Bose–Hubbard model on the honeycomb lattice at fixed chemical potential: moment bootstrap

Each site of the infinite honeycomb lattice holds any number of bosons, n = b†b. A site has 3 neighbours.
H = −Σ_⟨ij⟩ (b_i†b_j + h.c.) + 3 Σ n_i(n_i − 1) − (11/2) Σ n_i.
Bound e, the lowest energy per site over all particle numbers.

Bounds and proved ranges are rounded outwards (lower ends down, upper ends up). Gaps come from the rounded bounds.

For a first lower bound, dropping (b_i − b_j)†(b_i − b_j) ≥ 0 from every bond leaves 3n(n − 1) − (17/2)n on each site. For n = 0, 1, 2, … this convex function starts 0, −17/2, −11, −15/2, 2, so e ≥ −11.

Trial states give the upper bounds −8.230 from a mean-field product with ⟨n⟩ = 1.75 and |⟨b⟩| = 1.19; −8.302 from a product of clusters of 4 sites.

The bootstrap works with the moments of a large periodic lattice's ground state, which stays a ground state when averaged over the space group, complex conjugation and the global phase. Let 1 be a neighbour of site 0, and average over the choices. Then
e = −(11/2)⟨n⟩ + 3⟨b†²b²⟩ − 3⟨b₀†b₁⟩.
Minimizing this under constraints that the ground state obeys gives a lower bound. For any operators O, the matrix ⟨O†O′⟩ is positive (positivity), and ⟨[H, O]⟩ = 0 (stationarity). As no O can lower the energy, the matrix G(O, O′) = ½⟨O†[H, O′] + O′†[H, O]⟩ is positive too (stability). For example,
G(b, b) = (11/2)⟨n⟩ − 6⟨b†²b²⟩ + 3⟨b₀†b₁⟩
G(b†, b†) = −11/2 + (13/2)⟨n⟩ + 6⟨b†²b²⟩ − 3⟨b₀†b₁⟩
G(n, n) = 3⟨b₀†b₁⟩
G(b², b²) = 5⟨b†²b²⟩ − 12⟨b†³b³⟩ + 6⟨b₀†²b₀b₁⟩
G(b†b², b†b²) = −½⟨b†²b²⟩ − (25/2)⟨b†³b³⟩ − 6⟨b†⁴b⁴⟩ + 6⟨b₀†²b₀b₁⟩ + 3⟨b₀†³b₀²b₁⟩
G(b†², b†²) = −10 + 52⟨n⟩ + 67⟨b†²b²⟩ + 12⟨b†³b³⟩ − 12⟨b₀†b₁⟩ − 6⟨b₀†²b₀b₁⟩
G(b, b†b²) = −½⟨b†²b²⟩ − 6⟨b†³b³⟩ + 3⟨b₀†²b₀b₁⟩

The first rung is positivity for the operators 1, b₀², b₀³, and b, b† and n on site 0 and its 3 neighbours. Later rungs add stationarity and stability, which grow with the moments in use, and these groups of operators with their adjoints (not counting any that the first rung has):
hops (24 operators): b_i†b_j, n_j on bonds with an end within one step
far (30 operators): b within three steps
two-step (18 operators): b_i†b_k for two-step paths that contain site 0
cubics (104 operators): b_i, n_i b_i, n_i b_j, b_i†b_j² on the hops' bonds
pairs (37 operators): b_i², b_i b_j there
quartics (55 operators): b_i†²b_i², b_i†²b_i b_j, n_i n_j there
integers: ⟨O†(n₀ − m)(n₀ − m − 1)O′⟩ is positive, for m = 0…3 and O of degree 2 or less
Each dual certificate is checked in interval arithmetic. Its residual is controlled by a priori bounds ⟨b†ᵏbᵏ⟩ ≤ 2.5, 3.5, 3.7, 3.2, … for k = 1, 2, …, which follow from G(bᵏ, bᵏ) ≥ 0.

Each row keeps the earlier constraints. Where there was a choice, the first column shows the gap that each candidate would leave, and the best was taken. Gaps to −8.302 are relative to the size of the best trial state's hopping energy, which is 4.30.
gap if added | added | moments | largest matrix | e ≥ | gap | seconds (other candidates excluded)
– | first rung | 7 | 5 | −11.021 | 63% | 0.03
– | stationarity and stability | 11 | 5 | −11.021 | 63% | 0.02
hops 12%, far 63%, two-step 37%, cubics 22%, pairs 63%, quartics 46%, integers 63% | hops | 111 | 29 | −8.813 | 12% | 0.08
far 12%, two-step 11%, cubics 8.0%, pairs 8.8%, quartics 6.7%, integers 12% | quartics | 316 | 84 | −8.592 | 6.7% | 0.6
far 6.7%, two-step 5.9%, cubics 5.7%, pairs 6.7%, integers 6.3% | cubics | 1182 | 84 | −8.545 | 5.7% | 5
far 5.4%, two-step 5.1%, pairs 5.6%, integers 5.5% | two-step | 1360 | 102 | −8.522 | 5.1% | 9
far 4.8%, pairs 5.1%, integers 5.0% | far | 1470 | 102 | −8.508 | 4.8% | 7
pairs 4.8%, integers 4.7% | integers | 1560 | 102 | −8.503 | 4.7% | 10
– | pairs | 1641 | 102 | −8.503 | 4.7% | 12
The last rung has 117 stationarity equations. Its gap is 8.2% without stability, 8.0%* without quartics, 6.1% without hops, 5.7% without cubics, 5.3% without two-step, 5.0% without far, 4.8% without stationarity, 4.8% without integers and still 4.7% without pairs. An asterisk means that the solver stalled short of the optimum, and the entry is the best that was certified with those constraints or some of them.

Some optimal moments of the first and last rungs follow. They are uncertified, and quantities at an optimum use their unrounded values. Extremizing a moment on the last rung, with the energy held below the best trial state's, proves a range for it. A dash marks a first-rung moment that isn't in e, or a range that wasn't calculated.
moment | first rung | last rung | proved range
⟨n⟩ | 1.92 | 1.76 | 1.63 to 1.87
⟨b†²b²⟩ | 1.76 | 1.86 | 1.53 to 2.15
⟨b₀†b₁⟩ | 1.92 | 1.46 | 1.28 to 1.55
⟨n₀n₁⟩ | – | 3.004 | –
⟨b†³b³⟩ | – | 0.938 | –
At the last optimum, G(b, b†b²)² ≤ G(b, b) G(b†b², b†b²) reads 0.486² ≤ 2.91 × 2.27. The density is strictly between 1 and 2, which excludes a Mott insulator of integer filling. In all, −8.503 ≤ e ≤ −8.302. Fitted to the last rung's moments, the operator A ≈ b₀ + 0.85n₀b₀ − 0.66 Σ_j b_j + 0.12n₀ Σ_j b_j − 0.19 Σ_j n_j b_j has ⟨A†A⟩ = 0.017 before rounding, against 1.8 for its first term alone, so its square is a nearly tight constraint.

With stationarity, stability, hops, quartics and cubics added, at other chemical potentials:
coefficient of Σ n | e ≥ | trial state's e | ⟨n⟩
−5/2 | −4.04 | −3.83 | 1.07 to 1.39
−4 | −6.10 | −5.87 | 1.34 to 1.64
−7 | −11.39 | −11.12 | 1.87 to 2.15
−17/2 | −14.61 | −14.34 | 2.13 to 2.40